Choosing N-representability conditions beyond P, Q and G: 8 electrons in 7 orbitals of uracil with its C4–H10 bond stretched to 1.80 Å

Uracil (C₄H₄N₂O₂, SMILES O=c1cc[nH]c(=O)[nH]1, with its heavy atoms numbered from the left), with its C4–H10 bond stretched from 1.08 to 1.80 Å. Bond lengths in Å: C3–C4 1.34; C4–N5 1.36. We keep 8 electrons in 7 delocalized RHF/6-31G orbitals, named by their main parts, and freeze the other 50. Filled in the mean field: 1 = σ(C4–N5), 2 = p(N5) + π(C3–C4), 3 = σ(C4–H10), 4 = p(N5) − π(C3–C4). Empty: 5 = σ*(C4–H10), 6 = π*(C3–C4), 7 = σ*(C4–N5).

H = Σ h_pq E_pq + ½ Σ (pq|rs)(E_pq E_rs − δ_qr E_ps), where E_pq = a_p†a_q + b_p†b_q, and a and b annihilate up and down electrons. Our bounds are for this finite model, defined by these rounded integrals, with h_pq = h_qp, (pq|rs) = (qp|rs) = (rs|pq) and all others zero. Repulsion integrals under 15 were replaced by their mean field. All energies are in millihartree.
h11 = −4225, h22 = −3234, h33 = −2846, h44 = −2618, h55 = −2551, h66 = −2677, h77 = −3020, h13 = 113, h15 = −55, h17 = 46, h24 = −132, h26 = 228, h35 = −526, h37 = −82, h46 = −407, h57 = −112
(11|11) = 771, (11|22) = 521, (11|33) = 366, (11|44) = 355, (11|55) = 373, (11|66) = 433, (11|77) = 696, (22|22) = 477, (22|33) = 291, (22|44) = 343, (22|55) = 291, (22|66) = 369, (22|77) = 501, (33|33) = 501, (33|44) = 266, (33|55) = 504, (33|66) = 352, (33|77) = 379, (44|44) = 378, (44|55) = 263, (44|66) = 392, (44|77) = 367, (55|55) = 545, (55|66) = 357, (55|77) = 389, (66|66) = 486, (66|77) = 457, (77|77) = 691
(12|12) = 55, (13|13) = 27, (15|15) = 23, (16|16) = 22, (17|17) = 157, (24|24) = 96, (26|26) = 64, (27|27) = 24, (35|35) = 164, (36|36) = 19, (37|37) = 25, (46|46) = 102, (56|56) = 20, (57|57) = 25, (67|67) = 27
(11|13) = −50, (11|17) = −39, (11|24) = 68, (11|26) = −28, (11|35) = 126, (11|37) = 34, (11|46) = 107, (11|57) = 46, (22|13) = −34, (22|17) = −57, (22|24) = 81, (22|35) = 81, (22|37) = 22, (22|46) = 77, (22|57) = 26, (33|13) = 35, (33|15) = 28, (33|17) = 53, (33|24) = −29, (33|26) = −62, (33|46) = 56, (44|13) = −15, (44|24) = −26, (44|35) = 67, (44|46) = −31, (55|13) = 35, (55|15) = 29, (55|17) = 63, (55|24) = −30, (55|26) = −66, (55|46) = 59, (66|15) = 19, (66|17) = 64, (66|24) = −58, (66|26) = −50, (66|35) = 114, (66|37) = −16, (77|13) = −43, (77|24) = 47, (77|26) = −35, (77|35) = 136, (77|46) = 105, (77|57) = 26
(12|47) = −22, (12|67) = −30, (13|15) = 21, (13|17) = 31, (13|24) = −19, (13|26) = −16, (15|17) = 32, (15|24) = −15, (15|26) = −19, (15|35) = 22, (16|27) = −16, (16|67) = 18, (17|24) = −78, (17|26) = −68, (17|35) = 33, (17|37) = −33, (17|57) = −22, (24|26) = 43, (24|37) = 26, (24|46) = 47, (24|57) = 23, (26|35) = −32, (26|46) = −35, (35|46) = 29, (36|56) = 18, (37|57) = 23, (47|67) = 15

How cheaply can we bound the energy E of the lowest singlet to within 0.3? The variational 2-RDM (two-electron reduced density matrix) lower bound, or bootstrap, is a semidefinite program. Its unknowns are the one- and two-body moments (expectation values), and it minimizes ⟨H⟩ under conditions that the true state meets. The moments that it finds, the minimizer, need not be those of any state. They can be taken real, and averaged over spin rotations and the changes of orbitals' signs that leave H unchanged. We start with the sum rules ⟨N⟩ = 8, ⟨E_pq N⟩ = 8⟨E_pq⟩ and ⟨S²⟩ = 0, and with ⟨O†O⟩ ≥ 0 for every O that removes two electrons (the P condition), adds two (Q) or moves one (G). At each step we try further conditions, going on to larger ones, up to a limit, if none gains much. We shortlist them by their results, and from that list keep the cheapest that meets the target, or else the cheapest that gains at least half as much as the best.

For orbital 1, say, α1 = a1†a1, β1 = b1†b1, α1′ = 1 − α1, n1 = E11, m1 = 2 − n1, S1 is its spin, and z1, s1 and d1 project on zero, single and double occupation. A configuration lists the number of electrons in each orbital. The upper bound comes from a trial state, here the lowest singlet eigenvector, at −15592.524. Its main configurations, with their weights rounded down, are 2222000 91.4%, 2202200 4.6%, 2220020 1.7%, 0222002 0.35%, 2121020 0.34%, 1122011 0.33%. Numbers are computed in floating point unless they are called proved. Proved bounds are rounded outwards. Unproved energies and gains can be off by 1 in their last digit, as we round them so that they add up. Working uses the printed numbers, an expectation value given without working uses the unrounded moments, and a 0 may be a small number rounded.

Step 1. P, Q and G give −15598.129, which leaves a gap of 5.605. We show a few of the moments, rounded, in units of 10⁻⁴. We mostly pick ones that differ a lot from the trial state's, or that a test below depends on.
moment | meaning | trial state | minimizer
d7 | σ*(C4–N5) doubly occupied | 47 | 69
m3n5 | holes in σ(C4–H10) times electrons in σ*(C4–H10) | 1975 | 2052
m3n6 | holes in σ(C4–H10) times electrons in π*(C3–C4) | 95 | 309
n5n6 | electrons in σ*(C4–H10) times electrons in π*(C3–C4) | 96 | 385
S2·S7 | spin correlation of orbital 2 and σ*(C4–N5) | 8 | 15
E65² | a pair from σ*(C4–H10) to π*(C3–C4) | 43 | 188
E61E72 | electrons from σ(C4–N5) to π*(C3–C4) and from orbital 2 to σ*(C4–N5) | −221 | 57
Against the trial state, the minimizer changes the terms of H that move no electrons by +8.07. Among the others, it saves most on moving two electrons from σ(C4–N5) and orbital 2 to π*(C3–C4) and σ*(C4–N5) (−2.54), then two electrons from σ(C4–H10) and orbital 4 to σ*(C4–H10) and π*(C3–C4) (−1.54), then a pair from σ(C4–H10) to π*(C3–C4) (−1.36).
With K = n5 + n6 + n7 electrons excited, ⟨K(K − 1)⟩/⟨K⟩ would be 1 for double excitations alone. It is 1.09 in the trial state and 1.62 in the minimizer, whose excitations come in larger bunches.

Erdahl's T1 condition is ⟨O†O + OO†⟩ ≥ 0 for any sum O of products of three annihilators. The three-body terms cancel. T2 is like T1, but for products of a creator followed by two annihilators. The negative eigenvalues of the whole T1 matrix, over spin orbitals, add up to −1682 in those units, with most weight on products of the orbitals 167 (7%), 345 (6%), 356 (6%) and 355 (6%). Those of T2 add up to −9005, led by 6†35 (3%), 5†46 (3%), 3†35 (2%) and 4†35 (2%).

To find the numbered tests, we scan thousands of simple inequalities at the minimizer, and pick a few that it breaks, favouring short ones with a large estimated gain. For contrast, we sometimes add one that it meets.

(1) This tests the amplitude for moving a pair from σ*(C4–H10) to π*(C3–C4) with the T1 operators u = a3a5b5, v = a1a5b5 and w = a3a6b6, writing (u,v) for ⟨u†v + vu†⟩.
(u,u) = ⟨α3α5β5 + α3′α5′β5′⟩ = ⟨α3′ − α3′α5 − α3′β5 + α5β5⟩ = 520 − 519 − 507 + 496 = −10, which is already impossible
(v,v) = ⟨α1α5β5 + α1′α5′β5′⟩ = ⟨α1′ − α1′α5 − α1′β5 + α5β5⟩ = 90 − 50 − 39 + 496 = 497
(w,w) = ⟨α3α6β6 + α3′α6′β6′⟩ = ⟨α3′ − α3′α6 − α3′β6 + α6β6⟩ = 520 − 78 − 77 + 288 = 653
(u,v) = ⟨−a3†a1 + a3†a1α5 + a3†a1β5⟩ = −(−50) + (−55) + (−49) = −54
(u,w) = ⟨a6†b6†b5a5⟩ = 94
(v,w) = 0
For O = 10u + v − w, (O,O) = 100(−10) + 497 + 653 + 20(−54) − 20(94) − 2(0) = −2810, which is impossible. The trial state gives 693.

(2) Let T = S1 + S3 + S7, the spin of σ(C4–N5), σ(C4–H10) and σ*(C4–N5), and X = s1 − s3 − s7. If just 1 is singly occupied, X = 1 and a spin is left over, so T² ≥ ¾. Otherwise X ≤ 0. So T² ≥ ¾X.
⟨T² − ¾X⟩ = ⟨(3/2) s3 + (3/2) s7 + 2 S1·S3 + 2 S1·S7 + 2 S3·S7⟩ = (3/2)(25) + (3/2)(33) + 2(−4) + 2(−28) + 2(−2) = 19, so it holds. The trial state gives 66.

(3) W = S1·S7 − S2·S7 vanishes unless σ*(C4–N5) has an unpaired electron. If only orbital 1 has one too, W ≥ −¾, and if only 2 has, W ≥ −¼. If both have, W is 0 in the quartet and ±½√3 in the doublets. So, rounding down, W ≥ −⅞ s7.
⟨⅞ s7 + S1·S7 − S2·S7⟩ = ⅞(33) + (−28) − 15 ≈ −14.1, which is impossible. The trial state gives 5.6.

Braces limit O to some orbitals. Three sets in braces give the orbitals for each of O's three factors. Doublet or quartet limits O to that spin. We can ask that a few orbitals have a positive reduced density matrix, with only the electron numbers and spins that the other orbitals can complete. Its higher moments are new unknowns, shared with any other condition on those orbitals. Occupation probabilities are only the diagonal of a density matrix: each pattern of up and down electrons on the orbitals gets a nonnegative probability.
A condition's cost is its number of Lagrange multipliers: one for an equation or inequality, and r(r + 1)/2 for each spin block with r rows, which makes 3724 for P, Q and G. Its least eigenvalue is that of its matrix at the current minimizer, in the moments' units, with a row for each distinct product of operators. Its gain is the rise in the bound when we add it and solve again. A density matrix has a row for each allowed state. Higher moments are chosen to make the least eigenvalue as large as possible, even where kept conditions share them.
To search for good orbitals for a type of condition, we estimate the gains of many choices, solve with up to three of the most promising, and list the best. Other candidates may just take the orbitals of a numbered test. In all we solve with 17 conditions, and list 10.
condition | cost | least eigenvalue | gain
(2) alone | 1 | – | 0.000
occupation probabilities of {3,5,6} | 36 | −0.62 | 0.049
density matrix of {1,2,7} | 105 | −0.81 | 0.120
(3) for every choice of orbitals | 210 | – | 0.080
T1 on {1,3,5,6} | 220 | −35 | 0.379
quartet T2 on {1,3,5,7} | 300 | −29 | 0.853
T2 on {3,5,6} | 423 | −39 | 0.260
quartet T1 | 630 | −24 | 0.757
T2 on {1,3,6}†{1,3}{5,6,7} | 837 | −21 | 0.596
density matrix of {1,3,5,6} | 902 | −1.3 | 1.252
We keep quartet T2 on {1,3,5,7}, and the gap falls to 4.752.

Step 2.
moment | meaning | trial state | minimizer
m3n5 | holes in σ(C4–H10) times electrons in σ*(C4–H10) | 1975 | 2061
n5n6 | electrons in σ*(C4–H10) times electrons in π*(C3–C4) | 96 | 347
S2·S5 | spin correlation of orbital 2 and σ*(C4–H10) | 1 | −40
E31n5 | an electron from σ(C4–N5) to σ(C4–H10), times electrons in σ*(C4–H10) | −192 | −203
E61E72 | electrons from σ(C4–N5) to π*(C3–C4) and from orbital 2 to σ*(C4–N5) | −221 | 107
⟨K(K − 1)⟩/⟨K⟩ is 1.54, against 1.09 in the trial state.

The negative eigenvalues of T1 add up to −1476, led by 345 (8%), 167 (7%), 355 (5%) and 346 (5%). Those of T2 add up to −7658, led by 6†35 (4%), 5†46 (3%), 4†26 (2%) and 6†56 (2%).

(4) An orbital that is empty or doubly occupied acts as a spin ½ (Anderson's pseudospin), which adding a pair flips. W = ¼[(n1 − 1)(n2 − 1) + (E12² + E21²)] is a product of the pseudospins of σ(C4–N5) and orbital 2. It is ¼ or −¾ if neither is singly occupied, and otherwise 0. So W ≤ ¼(1 − s2).
⟨¼(1 − s2) − W⟩ = ⟨¼ m1 + ½ z2 − ¼ m1m2 − ½ E21²⟩ = ¼(174) + ½(33) − ¼(103) − ½(43) = 12.75, so it holds. The trial state gives 26.3.

(5) This tests the amplitude for moving an electron from σ(C4–N5) to σ(C4–H10) with the T1 operators u = a3a5b5 and v = a1a5b5.
(u,u) = ⟨α3α5β5 + α3′α5′β5′⟩ = ⟨α3′ − α3′α5 − α3′β5 + α5β5⟩ = 524 − 521 − 510 + 499 = −8, which is already impossible
(v,v) = ⟨α1α5β5 + α1′α5′β5′⟩ = ⟨α1′ − α1′α5 − α1′β5 + α5β5⟩ = 87 − 36 − 33 + 499 = 517
(u,v) = ⟨−a3†a1 + a3†a1α5 + a3†a1β5⟩ = −(−45) + (−53) + (−48) = −56
For O = 9u + v, (O,O) = 81(−8) + 517 + 18(−56) = −1139, which is impossible. The trial state gives 330. Mixing in 1139/1469 ≈ 78% of the trial state would repair it, so alone it can close at most that much of the gap.

(6) X = n5 − m3, the electrons in σ(C4–H10) and σ*(C4–H10) less 2, takes integer values, so X² ≥ X.
⟨X⟩ = ⟨n5 − m3⟩ = 1103 − 1047 = 56
⟨X²⟩ = ⟨m3 + n5 + 2 z3 + 2 d5 − 2 m3n5⟩ = 1047 + 1103 + 2(503) + 2(499) − 2(2061) = 32
⟨½X(X − 1)⟩ = ½(32) − ½(56) = −12, which is impossible. The trial state gives 13.1. So alone it can close at most 12/25.1 ≈ 48% of the gap.

(7) This tests the amplitude for moving a pair from σ(C4–H10) to π*(C3–C4) with the T2 operators u = a6†a3a5, v = a6†a3a7 and w = b3†a5b6.
(u,u) = ⟨α3α5α6′ + α3′α5′α6⟩ = ⟨α5 − α3′α5 + α3′α6 − α5α6⟩ = 551 − 521 + 63 − 92 = 1
(v,v) = ⟨α3α6′α7 + α3′α6α7′⟩ = ⟨α7 + α3′α6 − α3′α7 − α6α7⟩ = 84 + 63 − 23 − 31 = 93
(w,w) = ⟨β3′α5β6 + β3α5′β6′⟩ = ⟨1 − β3′ − α5 − β6 + β3′α5 + β3′β6 + α5β6⟩ = 10000 − 524 − 551 − 311 + 510 + 63 + 82 = 9269
(u,v) = ⟨a7†a5 − a7†a5α3′ − a7†a5α6⟩ = 13 − (−2) − (−23) = 38
(u,w) = ⟨−a6†b6†b3a3⟩ = 411
(v,w) = 0
For O = 20u − 6v − w, (O,O) = 400(1) + 36(93) + 9269 − 240(38) − 40(411) + 12(0) = −12543, which is impossible. The trial state gives 7912. So alone it can close at most 12543/20455 ≈ 61% of the gap.

We solve with 18 conditions, and list 12.
condition | cost | least eigenvalue | gain
(4) alone | 1 | – | 0.000
(6) alone | 1 | – | 0.045
(5) alone | 1 | – | 0.071
(7) alone | 1 | – | 0.172
T1 on {5}{5}{1,3} | 3 | −14 | 0.071
(6) for every choice of orbitals | 21 | – | 0.045
T2 on {1,2} | 39 | 18 | 0.000
quartet T2 on {2,3,5,6} | 300 | −35 | 0.260
quartet T1 | 630 | −28 | 0.678
T1 on {1,3}{2,5,7}{1,2,4,5,7} | 900 | −24 | 0.540
density matrix of {1,3,5,6} | 902 | −0.98 | 0.945
density matrix of {3,5,6,7} | 902 | −1.0 | 0.827
We keep quartet T1, and the gap falls to 4.074.

Step 3.
moment | meaning | trial state | minimizer
d7 | σ*(C4–N5) doubly occupied | 47 | 59
n5n6 | electrons in σ*(C4–H10) times electrons in π*(C3–C4) | 96 | 282
S2·S7 | spin correlation of orbital 2 and σ*(C4–N5) | 8 | 16
S4·S5 | spin correlation of orbital 4 and σ*(C4–H10) | 0 | −29
E61E72 | electrons from σ(C4–N5) to π*(C3–C4) and from orbital 2 to σ*(C4–N5) | −221 | 106
⟨K(K − 1)⟩/⟨K⟩ is 1.43, against 1.09 in the trial state.

The negative eigenvalues of T1 add up to −851, led by 355 (9%), 346 (7%), 356 (7%) and 456 (5%). Those of T2 add up to −5407, led by 6†35 (4%), 5†46 (4%), 3†35 (3%) and 4†35 (3%).

(8) The spin of orbital 2 can couple to σ*(C4–N5) only while that holds one electron, and S2·S7 is −¾ in a singlet and ¼ in a triplet. So S2·S7 ≤ ¼ s7.
⟨¼ s7 − S2·S7⟩ = ¼(44) − 16 = −5, which is impossible. The trial state gives 4.

T2′ extends T2 by letting each of its two squares add its own single annihilators, on any of the same orbitals, to O. Three-positivity is ⟨O†O⟩ ≥ 0 for every O with terms of degree one and three, with the three-body moments as new unknowns.
We solve with 27 conditions, and list 12. From a long list like this one we also drop some at random, but never the best of all.
condition | cost | least eigenvalue | gain
density matrix of {2,7} | 15 | −2.3 | 0.018
(8) for every choice of orbitals | 42 | – | 0.018
quartet T2 on {2,3,5,6} | 300 | −29 | 0.189
T1 on {2,6}{4,6}{1,3,5,7} | 484 | −43 | 0.415
density matrix of {1,3,5,6} | 902 | −0.94 | 0.710
doublet T2 on {2,3,4,6}†{5,6}{1,3,5} | 990 | −51 | 0.361
three-positivity on {3,5,6} | 1094 | −23 | 0.348
T2′ on {2,3,4,6}†{3,5}{1,3,5,6} | 2040 | −59 | 0.724
T1 on {1,3,6}{2,4,6,7}{4,5,6,7} | 2431 | −41 | 0.891
T1 on {1,2,3,4,6,7} | 2695 | −22 | 0.910
quartet T2 on {1,2,3,4,6}†{1,3,4,5,6,7}{2,3,4,5,6,7} | 5565 | −43 | 1.505
all of T1 | 6958 | −52 | 2.202
We keep quartet T2 on {1,2,3,4,6}†{1,3,4,5,6,7}{2,3,4,5,6,7}, and the gap falls to 2.569.

Step 4.
moment | meaning | trial state | minimizer
m2n5 | holes in orbital 2 times electrons in σ*(C4–H10) | 35 | 89
m2n7 | holes in orbital 2 times electrons in σ*(C4–N5) | 46 | 83
n5n7 | electrons in σ*(C4–H10) times electrons in σ*(C4–N5) | 24 | 79
S2·S7 | spin correlation of orbital 2 and σ*(C4–N5) | 8 | 15
E61E72 | electrons from σ(C4–N5) to π*(C3–C4) and from orbital 2 to σ*(C4–N5) | −221 | −59
Against the trial state, the minimizer changes the terms of H that move no electrons by +4.64. Among the others, it saves most on moving two electrons from σ(C4–N5) and orbital 2 to π*(C3–C4) and σ*(C4–N5) (−1.43), then two electrons from σ(C4–N5) and σ(C4–H10) to σ*(C4–N5) (−0.62), then an electron from σ(C4–H10) to σ*(C4–H10) (−0.62).

The negative eigenvalues of T1 add up to −249, led by 355 (8%), 357 (8%), 356 (7%) and 157 (6%). Those of T2 add up to −1202, led by 7†46 (4%), 5†46 (4%), 7†17 (3%) and 3†35 (3%).

(9) The spin of σ*(C4–N5) can't pair fully with σ(C4–N5) and π*(C3–C4) at once. They have spin j ≤ 1, and its product with a spin ½ is at least −(j + 1)/2. So S7·(S1 + S6) ≥ −s7.
⟨s7 + S1·S7 + S6·S7⟩ = 46 + (−29) + (−14) = 3, so it holds. The trial state gives 7.6.

(10) This tests the amplitude for moving an electron from σ(C4–N5) to σ(C4–H10) with the T1 operators u = a1b2a7, v = a1a2b7, w = a2a3b7 and x = b2a3a7.
(u,u) = ⟨α1β2α7 + α1′β2′α7′⟩ = ⟨α7 + α1′β2′ − α1′α7 − β2′α7⟩ = 79 + 22 − 69 − 26 = 6
(v,v) = ⟨α1α2β7 + α1′α2′β7′⟩ = ⟨β7 + α1′α2′ − α1′β7 − α2′β7⟩ = 79 + 10 − 50 − 26 = 13
(w,w) = ⟨α2α3β7 + α2′α3′β7′⟩ = ⟨β7 + α2′α3′ − α2′β7 − α3′β7⟩ = 79 + 20 − 26 − 19 = 54
(x,x) = ⟨β2α3α7 + β2′α3′α7′⟩ = ⟨α7 + β2′α3′ − β2′α7 − α3′α7⟩ = 79 + 20 − 26 − 19 = 54
(u,v) = ⟨−a2†b7†b2a7⟩ = 10
(u,w) = 0
(u,x) = ⟨a3†a1β2′ − a3†a1α7⟩ = −3 − 13 = −16
(v,w) = ⟨a3†a1α2′ − a3†a1β7⟩ = −1 − 13 = −14
(v,x) = 0
(w,x) = ⟨−a2†b7†b2a7⟩ = 10
For O = 4u − 3v − w + x, (O,O) = 16(6) + 9(13) + 54 + 54 − 24(10) − 8(0) + 8(−16) + 6(−14) − 6(0) − 2(10) = −151, which is impossible. The trial state gives 86.

We solve with 11 conditions, and list 5.
condition | cost | least eigenvalue | gain
T1 on {1,2,3,7} | 220 | −5.6 | 0.074
doublet T2 on {1,3,5,7}†{1,7}{2,4,6} | 1176 | −6.5 | 0.098
T2 on {1,3,5,7} | 2380 | −4.9 | 0.069
quartet T2 on {1,2,3,5,6,7} | 4095 | −9.5 | 0.295
all of T1 | 6958 | −22 | 0.910
We keep all of T1, and the gap falls to 1.659.

Step 5.
moment | meaning | trial state | minimizer
m4 | holes in orbital 4 | 434 | 460
m3n7 | holes in σ(C4–H10) times electrons in σ*(C4–N5) | 34 | 62
n5n7 | electrons in σ*(C4–H10) times electrons in σ*(C4–N5) | 24 | 49
E64² | a pair from orbital 4 to π*(C3–C4) | −2697 | −2756
E61E72 | electrons from σ(C4–N5) to π*(C3–C4) and from orbital 2 to σ*(C4–N5) | −221 | −165

The negative eigenvalues of T2 add up to −343, led by 6†46 (4%), 3†35 (4%), 3†17 (3%) and 6†66 (3%).

The Brillouin conditions are ⟨[H, E_pq]⟩ = 0, which holds in any eigenstate.
We solve with 16 conditions, and list 11.
condition | cost | least eigenvalue | gain
Brillouin conditions | 21 | – | 0.000
occupation probabilities of {1,2,3} | 36 | 0.52 | 0.000
T2 on {1,2,3} | 423 | 14 | 0.000
density matrix of {1,3,5,7} | 902 | −0.10 | 0.146
doublet T2 on {1,3,4,5,7}†{1,3,5,7}{1,3,5,7} | 3240 | −0.96 | 0.004
quartet T2 on {1,2,3,5,6,7} | 4095 | −1.8 | 0.054
quartet T2 | 10878 | −2.7 | 0.199
T2′ on {1,2,3,4,6,7}†{1,7}{1,2,3,4,5,6,7} | 14772 | −8.0 | 0.151
doublet T2 on {2,3,4,5,6,7}†{1,3,4,6,7}{1,2,3,5,6,7} | 34980 | −7.0 | 0.351
doublet T2 | 58996 | −19 | 1.420
all of T2′ | 74781 | −30 | 1.420
We keep doublet T2, and the gap falls to 0.239.

These five additions cost 72449, and meet the target. Leaving out each addition in turn would lose 0.000, 0.000, 0.000, 0.000 and 1.420. So all of T1, the costliest that the target can spare, could now be dropped, which would save 6958 and leave a gap of 0.239. For comparison, P, Q and G would leave 1.897 with all of T1 at a cost of 6958, or 0.239 with all of T2′ at a cost of 74781.

For the conditions that we kept, the Lagrange multipliers write H as a constant plus terms with nonnegative expectation values (a sum-of-squares certificate, too long to print). Rounding them and the trial state, checking in exact arithmetic and rounding the result outwards proves −15592.764 ≤ E ≤ −15592.524.
Evaluating the certificate in the trial state shows where the remaining gap is, rounded so as to add up: 0.003 in P, 0.006 in Q, 0.100 in G and 0.130 in doublet T2. The other conditions have under 0.001 each.